Certified bond orders and charges of isoxazole in the Hubbard model

The molecule is C₃H₃NO, with the SMILES c1cnoc1. Its five heavy atoms, numbered in that order, have one π orbital each, and the five bonds are 1–2–3–4–5 and 1–5. The Hamiltonian is H = −t Σ hᵢⱼ + Σ εᵢnᵢ + U Σ nᵢ↑nᵢ↓, where hᵢⱼ = Σσ (c†ᵢσ cⱼσ + h.c.) hops along a bond. Here t = 1 and U = 1.5, so energies are in units of t. The site energy εᵢ is −0.5 on nitrogen 3, −2.75 on oxygen 4, and 0 elsewhere.

Consider the lowest state of this finite lattice model with six π electrons and total spin S = Sᶻ = 0, or the equal mixture if there are several. We bound its expectation values of 12 local operators X, such as h₁₅, n₄, n₅↑n₅↓ and S₁·S₅. A bond's order is ⟨hᵢⱼ⟩/2.

Bounds are rounded outwards (lower ones down, upper ones up). Ratios and percentages come from the printed numbers.

The Hückel levels are −3.467, −1.395, −0.811, 0.853 and 1.570, so six free electrons close a shell below a gap of 1.664. Atom by atom, the frontier orbitals are (0.45, −0.22, −0.63, 0.02, 0.59) at −0.811 and (0.19, 0.44, −0.56, 0.32, −0.60) at 0.853. A numerical eigenvector of spin 0 over 100 determinants shows that the lowest singlet has ⟨H⟩ ≤ −8.6498, against −8.4825 for the best determinant found, a correlation energy of 0.1673. So that singlet's ⟨X⟩ lies between the least and greatest values over all moments that obey its ceiling on ⟨H⟩, make ⟨A†B⟩ a positive semidefinite matrix, and have ⟨A†Z⟩ = 0 for Z = Σnᵢ − 6 and the total Sᶻ and S⁺. They are also invariant under spin rotations. A and B run over 1, cᵢσ, nᵢ, nᵢ↑nᵢ↓, cᵢ↑cᵢ↓ and the spins Sᵢ and the families below, together with adjoints, spin-rotated images and i ↔ j.

level | added | moments | ⟨H⟩ ≥ | room under the ceiling | room/correlation energy | seconds for all X
1 | nᵢ↓cᵢ↑ on the 5 atoms | 110 | −8.7157 | 0.0659 | 39% | 0.7
2 | Sᶻᵢcⱼ↑ + S⁻ᵢcⱼ↓ on the 5 bonds | 205 | −8.6669 | 0.0171 | 10% | 2.0
3 | Sᶻᵢcₖ↑ + S⁻ᵢcₖ↓ on the 5 pairs i, k two bonds apart; c†ⱼ↓cᵢ↑cᵢ↓ on the 5 bonds; nᵢcⱼ↑ on the 5 bonds | 670 | −8.6507 | 0.0009 | 0.54% | 15
4 | stationarity conditions, ⟨[H, A†B]⟩ = 0, true of any eigenstate, for A and B of the form cᵢ↑ or nᵢ↓cᵢ↑ | 670 | −8.6507 | 0.0009 | 0.54% | 16

Each end of each interval on ⟨X⟩ has its own verified certificate.

X | free electrons | level 1 | level 2 | level 3 | level 4 | trial state
h₁₂ | 1.146 | [0.85, 1.41] | [0.97, 1.27] | [1.0870, 1.1536] | [1.1178, 1.1236] | 1.1205
h₁₅ | 1.570 | [1.20, 1.69] | [1.38, 1.62] | [1.4829, 1.5350] | [1.5066, 1.5125] | 1.5102
h₂₃ | 1.569 | [1.21, 1.69] | [1.37, 1.61] | [1.4800, 1.5314] | [1.5031, 1.5094] | 1.5068
h₃₄ | 0.678 | [0.54, 1.02] | [0.66, 0.91] | [0.7572, 0.8115] | [0.7827, 0.7857] | 0.7842
h₄₅ | 0.840 | [0.60, 1.12] | [0.74, 1.00] | [0.8411, 0.8990] | [0.8679, 0.8718] | 0.8700
h₁₅ − h₃₄ | 0.892 | [0.32, 1.04] | [0.53, 0.90] | [0.6843, 0.7653] | [0.7222, 0.7285] | 0.7260
n₄ | 1.790 | [1.60, 1.86] | [1.672, 1.801] | [1.7254, 1.7545] | [1.7393, 1.7412] | 1.7402
n₅ | 0.907 | [0.80, 1.18] | [0.893, 1.087] | [0.9672, 1.0110] | [0.9878, 0.9901] | 0.9890
n₄↑n₄↓ | 0.801 | [0.62, 0.86] | [0.688, 0.808] | [0.7382, 0.7651] | [0.7509, 0.7530] | 0.7520
n₅↑n₅↓ | 0.206 | [0.07, 0.29] | [0.130, 0.240] | [0.1737, 0.1987] | [0.1852, 0.1870] | 0.1863
S₁·S₅ | −0.231 | [−0.56, 0.56] | [−0.358, −0.242] | [−0.3136, −0.2886] | [−0.3029, −0.2989] | −0.3009
S₃·S₄ | −0.043 | [−0.37, 0.37] | [−0.096, −0.030] | [−0.0666, −0.0537] | [−0.0614, −0.0586] | −0.0600

Level 1 proves that bond 1–5 has a higher order than 3–4. Level 2 proves that the interaction lowers ⟨S₁·S₅⟩. Level 3 proves that the interaction lowers ⟨n₅↑n₅↓⟩. Level 4 proves that atom 5 has a positive π charge. Subtracting level 4's intervals of h₁₅ and h₃₄ would give [0.7209, 0.7298], 1.41 times as wide as bounding the difference itself. Stationarity narrows the intervals by 78% for S₃·S₄ up to 95% for n₅.

A worse trial state raises the ceiling. At level 3 the interval for h₃₄ then grows like this:

ceiling raised by | room | interval | width/√room
0 | 0.0009 | [0.7572, 0.8115] | 1.8
0.0009 | 0.0018 | [0.7456, 0.8230] | 1.8
0.003 | 0.0039 | [0.7270, 0.8413] | 1.8
0.01 | 0.0109 | [0.6881, 0.8796] | 1.8

From the first row to the third, the width goes as the room to the power 0.51, near the ½ expected if the least energy at fixed ⟨X⟩ is quadratic in ⟨X⟩.